How low can the energy of CS₂ go?

38 nonrelativistic electrons move in the continuum among 3 fixed point nuclei: two of charge 16 and one of charge 6. All Coulomb terms are included. E is the infimum of the ground-state energy, in hartrees, over all positions of the nuclei at which balls around them don't overlap, of radius 1.4 bohr for S and 1 bohr for C. Bound it by hand.

Final and intermediate bounds are rounded outwards (lower ones down, upper ones up) unless marked ≈, with the constant K rounded down. Gaps come from the printed bounds.

1. The united atom. Drop every repulsion, and give a nucleus of charge Z the share Z/38 of the kinetic energy. The Hamiltonian becomes an average of bare atoms of charge 38, whose shells fill as 2, 8, 18, 10:
E ≥ −722·(2 + 8/4 + 18/9 + 10/16) = −19133/4 ≥ −4784.

2. The nearest nucleus. The potential is linear in each nuclear charge, so at worst each is 0 or 16. By Baxter's inequality the whole potential energy is at least −Σ 33/dᵢ, where dᵢ is electron i's distance from the nearest nucleus. The kinetic energy at density ρ is at least K∫ρ^(5/3) (Lieb–Thirring), with K = 2.23 (Frank, Hundertmark, Jex and Nam), and Kρ^(5/3) − Wρ ≥ −cW₊^(5/2) with c = 0.4(0.6/K)^(3/2). Here c ≤ 0.0559. For W = 33/d − 33/0.33, ∫W₊^(5/2) ≤ 3·(5π²/4)·33^(5/2)·√0.33 ≤ 133100, so
E ≥ −0.0559·133100 − 38·33/0.33 ≥ −11241.

3. Neutral balls. By Lieb and Oxford, Σ 1/rᵢⱼ averages at least the Hartree energy D less 1.68∫ρ^(4/3). Since 1.68ρ^(4/3) ≤ 0.2ρ^(5/3) + 0.84²ρ/0.2, that costs 0.84²·38/0.2 ≤ 134.1 and leaves K = 2.03, with c ≤ 0.0643. Replace D by its tangent at a set of spherical clouds, each of which screens one nucleus to W = Z(1 − r/R)²/r within a radius R that fits in its ball. By Newton's theorem the clouds' mutual energy cancels the nuclear repulsion. Each cloud's own energy is 2Z²/(3R), and ∫W^(5/2) = (2048π/693)Z^(5/2)√R.
S, with R = 0.68: 2·16²/(3·0.68) + 0.0643·(2048π/693)·16^(5/2)·√0.68 ≤ 755.1
C, with R = 0.94: 2·6²/(3·0.94) + 0.0643·(2048π/693)·6^(5/2)·√0.94 ≤ 76.58
So E ≥ −2·755.1 − 76.58 − 134.1 ≥ −1721.

4. Separate atoms as the trial state. For this bound, take the fillings 1s² 2p⁶ 2s² 3d⁶ and 1s² 2p⁴, which needn't be the atom's own. Average over determinants and drop exchange. By Newton's theorem each pair repels by at most ⟨1/r⟩ of its later member, so each subshell sees a point charge Z* and can be hydrogenic. Within a nodeless one there is a further factor 1 − C(4n, 2n)/16ⁿ, at most 5/8 for 1s, 0.73 for 2p and 0.78 for 3d. Some combination of hydrogenic 1s and 2s is orthogonal to the 1s already chosen, and serves as 2s with energy at most −Z*²/8.
S 1s²: Z* = 16 − 5/16 = 15.6875, energy −2·15.6875²/2 ≤ −246.0
S 2p⁶: Z* = 16 − 2 − 2.5·0.73 = 12.175, energy −6·12.175²/8 ≤ −111.1
S 2s²: Z* = 16 − 8 − 0.5 = 7.5, energy −2·7.5²/8 ≤ −14.0
S 3d⁶: Z* = 16 − 10 − 2.5·0.78 = 4.05, energy −6·4.05²/18 ≤ −5.4
C 1s²: Z* = 6 − 5/16 = 5.6875, energy −2·5.6875²/2 ≤ −32.34
C 2p⁴: Z* = 6 − 2 − 1.5·0.73 = 2.905, energy −4·2.905²/8 ≤ −4.21
Adding the atoms, E ≤ −2·376.5 − 36.55 ≤ −789.

Result: −1721 ≤ E ≤ −789. Relative to the trial state's total binding, 789, the gaps are 506% (united atom), 1325% (Baxter and Lieb–Thirring) and 118% (neutral balls). Step 1 isn't extensive: for 2 copies of CS₂ the united atom gives −2888·(2 + 8/4 + 18/9 + 32/16 + 16/25) ≈ −24950, below step 2's −22482.